The ground-state spin of Fe₁₄ as a hexacapped hexagonal bipyramid

All 14 sites are Fe³⁺ (s = 5/2). H = Σ J Sᵢ·Sⱼ over 36 bonds (model values, cm⁻¹):
J = 60 on 1–7, 1–12, 2–7, 2–8, 3–8, 3–9, 4–9, 4–10, 5–10, 5–11, 6–11, 6–12
J = 30 on 1–13, 1–14, 2–13, 2–14, 3–13, 3–14, 4–13, 4–14, 5–13, 5–14, 6–13, 6–14
J = 20 on 1–2, 1–6, 2–3, 3–4, 4–5, 5–6, 7–13, 8–14, 9–13, 10–14, 11–13, 12–14
Without diagonalizing, which total spin from 0 to 35 has the least energy E(S)? M is the total Sᶻ.

Bounds are rounded outwards (lower ones down, upper ones up). Differences and the percentage come from the printed bounds.

Lieb–Mattis fails on the loop 1–2–7–1, with its 3 antiferromagnetic bonds. A best collinear state turns 7…14 down and frustrates 12 bonds, for an energy −8250 + 2×1500 = −5250 and |M| = 5. A matrix-product state certifies E(5) ≤ −5949.1. Any sector with a lower bound above that is out.

Split H − 270M into solvable pieces and their symmetry images, whose minima add up to a lower bound. S(A) sums the spins on the sites A, and a ⊗ b → c gives the sizes of two spins and of their sum. M′ is a piece's own M:
  30 S₁·S(7,12) − 90M′ is least at 5/2 ⊗ 5 → 5/2: 30×(−15) − 90×(5/2) = −675; likewise S₂·S(7,8), S₃·S(8,9), S₄·S(9,10), S₅·S(10,11) and S₆·S(11,12)
  10 S(1,2,7,13)² − 60M′ is least at spin 2: 10×6 − 60×2 = −60 [6 images]
  10 S(1,2)·S(7,13) − 30M′ is least at 5 ⊗ 5 → 2: 10×(−27) − 30×2 = −330 [6 images]
Bonds in several pieces get their full J: 30 + 20 + 10 = 60 on 1–7; 20 + 10 = 30 on 1–13 (and bonds equivalent by symmetry). The pieces' fields total 90 + 2×60 + 2×30 = 270 on 1…6; 2×90 + 60 + 30 = 270 on 7…12; 3×60 + 3×30 = 270 on 13, 14. Subtract the squares' s(s+1) terms, 2100. The sum is −6×675 − 6×60 − 6×330 − 2100 = −8490, so at M = S, E(S) ≥ −8490 + 270S. That reaches −5949.1 at S ≈ 9.41, and excludes S ≥ 10.

A moment bound minimizes ⟨H⟩ requiring only ⟨O†O⟩ ≥ 0 for spin polynomials O of a given degree, and that S² acts as S(S+1) in the moments used. Optimality adds two facts about a sector's lowest state: ⟨[H, Sᵢ·Sⱼ×Sₖ]⟩ = 0, and ⟨[O, [H, O]]⟩ ≥ 0 for O = Σ c Sᵢ·Sⱼ. Certified bounds on E(S) (costs are for S = 5), with a dash where one wasn't run:
S | multiplets | degree 1 (13 moments, <0.1 s) ≥ | degree 2 (412, 2 s) ≥ | + optimality (412, 3 s) ≥ | trial ≤
0 | 5.6×10⁷ | −6467.2 | −5410.2 | – | –
1 | 1.7×10⁸ | −6687.1 | −5527.3 | – | –
2 | 2.6×10⁸ | −6844.1 | −5639.7 | – | –
3 | 3.4×10⁸ | −6995.1 | −5749.2 | – | –
4 | 4.0×10⁸ | −7142.6 | −5856.4 | −5852.2 | −5824.1
5 | 4.4×10⁸ | −7287.4 | −5959.8 | −5957.7 | −5949.1
6 | 4.5×10⁸ | −7274.4 | −5828.2 | −5824.0 | −5807.9
7 | 4.4×10⁸ | −7123.0 | −5670.2 | – | –
8 | 4.2×10⁸ | −6949.8 | −5489.1 | – | –
9 | 3.8×10⁸ | −6755.0 | −5284.9 | – | –
The spins not listed are already excluded.

Degree 1 removes none; degree 2 removes S = 0 to 4 and 6 to 9. E(5) is enclosed to 8.6 cm⁻¹ (0.14% of 5949.1). So the ground state has S = 5, as the collinear state suggests. The lowest level of another spin lies between −5852.2 + 5949.1 = 96.9 and −5824.1 + 5957.7 = 133.6 cm⁻¹ higher.

Uncertified mean ⟨Sᶻᵢ⟩ at M = S = 5 in the last relaxation (trial state in brackets): −1.96 (−1.97) on {1…6}, 2.08 (2.09) on {7…12}, 2.13 (2.13) on {13,14}. Over all sites they add up to M, apart from rounding.